Ising chain of five spins with a mode that stretches one bond and shortens another

With Pauli matrices X, Y, Z, and no cut-off on the quanta, whose energy is the unit,
H = h + a†a + gV(a + a†), g = 1,
h = X₁ + X₂ + X₃ + X₄ + X₅ + 0.25(Z₁Z₂ + Z₂Z₃ + Z₃Z₄ + Z₄Z₅),
V = −Z₁Z₂ + Z₃Z₄.
Enclose the lowest energy E.

Bounds are rounded outwards (lower ones down, upper ones up). Gaps come from the printed numbers.

h has the lowest level −5.063. With |A|² = A†A, dropping |a + gV|² leaves h − V² ≥ −7.521, where
V² = 2 − 2Z₁Z₂Z₃Z₄.
The bound ignores the commutators
C = [h, V] = 2i(Y₁Z₂ + Z₁Y₂ − Y₃Z₄ − Z₃Y₄),
D = [V, C] = −4(X₁ + X₂ + X₃ + X₄),
C†C = 16 + 8(X₁X₂ + X₃X₄) − 8(Y₁Z₂Y₃Z₄ + Y₁Z₂Z₃Y₄ + Z₁Y₂Y₃Z₄ + Z₁Y₂Z₃Y₄).

Eigenstates have ⟨[H, Va]⟩ = ⟨(C − V)a − gV²⟩ = 0. Adding cg times this and its adjoint turns the square into |a + g(1 − c)V − gcC|², and leaves h − g²[(1 + c²)V² − c(1 − c)D + c²C†C]. Its lowest level, a lower bound on E for any c, is at least −7.132 at c = 0.03, −6.911 at 0.05, −6.482 at 0.1, −6.594 at 0.15 and −7.761 at 0.2 (near the best of eleven values tried, 20 ms in all). For c = 0.1 the operator is
h − 1.01V² + 0.09D − 0.01C†C = −2.18 + 0.64(X₁ + X₂ + X₃ + X₄) + X₅ − 0.08(X₁X₂ + X₃X₄) + 0.25(Z₁Z₂ + Z₂Z₃ + Z₃Z₄ + Z₄Z₅) + 0.08(Y₁Z₂Y₃Z₄ + Y₁Z₂Z₃Y₄ + Z₁Y₂Y₃Z₄ + Z₁Y₂Z₃Y₄) + 2.02Z₁Z₂Z₃Z₄.

The adiabatic bound works with the coordinate q = (a + a†)/2 instead. The zero-point energy of an oscillator of frequency κ gives a†a ≥ (1 − κ²)q² − (1 − κ)/2, and what is left can be minimized at each q. The lowest level of h + 2qV is concave in q, so it lies above its chords, and its slope is at most 4 in size. At q = −2.4, −2, …, 2.4 it is at least −11.495, −10.028, −8.621, −7.313, −6.181, −5.368, −5.063, −5.369, −6.183, −7.314, −8.622, −10.029, −11.495. With κ = 0.1 the worst piece is −2.994 − 3.5175q + 0.99q² − 0.45, at q ≈ 1.777, so E ≥ −6.569. A finer and wider grid gives −6.559 at κ = 0.1, and a coherent state at q = 1.7 gives E ≤ −6.075.

Ritz gives −5.447 with 1 quantum, −5.642 with 2, −5.931 with 4, −6.145 with 8 and −6.1625531 with 16. From below, E ≥ x if every 32×32 pivot Fₙ = h + n − x − (n + 1)g²VFₙ₊₁⁻¹V is positive, where a completed square shows Fₙ ≥ n/2 for large n. With that and Ritz at 32 quanta, E is in [−6.1625543, −6.1625542] (0.1 s). Relative to the shift from h's level (≈ 1.10) the gaps are 123% (square), 29% (commutator) and 36% (adiabatic).

uncertified means | h | V² | D | C†C
lowest level at c = 0 | −4.63 | 2.89 | 14.16 | 17.57
at c = 0.1 | −4.35 | 3.12 | 12.93 | 13.96
Ritz state, with ⟨a†a⟩ ≈ 2.6 | −3.26 | 3.37 | 8.52 | 30.60

As g varies, with the lower bounds on the left:
g | square | commutator (c) | adiabatic (κ) | E | coherent state
0.25 | −5.188 | −5.109 (0.15) | −5.098 (0.93) | [−5.089, −5.088] | −5.062
0.5 | −5.588 | −5.258 (0.15) | −5.213 (0.7) | [−5.176, −5.175] | −5.062
0.75 | −6.331 | −5.554 (0.2) | −5.501 (0.3) | [−5.387, −5.386] | −5.087
1 | −7.521 | −6.482 (0.1) | −6.559 (0.1) | [−6.163, −6.162] | −6.075
1.5 | −11.580 | −10.709 (0.05) | −11.080 (0.05) | [−10.594, −10.593] | −10.579
2 | −18.028 | −17.473 (0.03) | −17.934 (0) | [−17.437, −17.436] | −17.432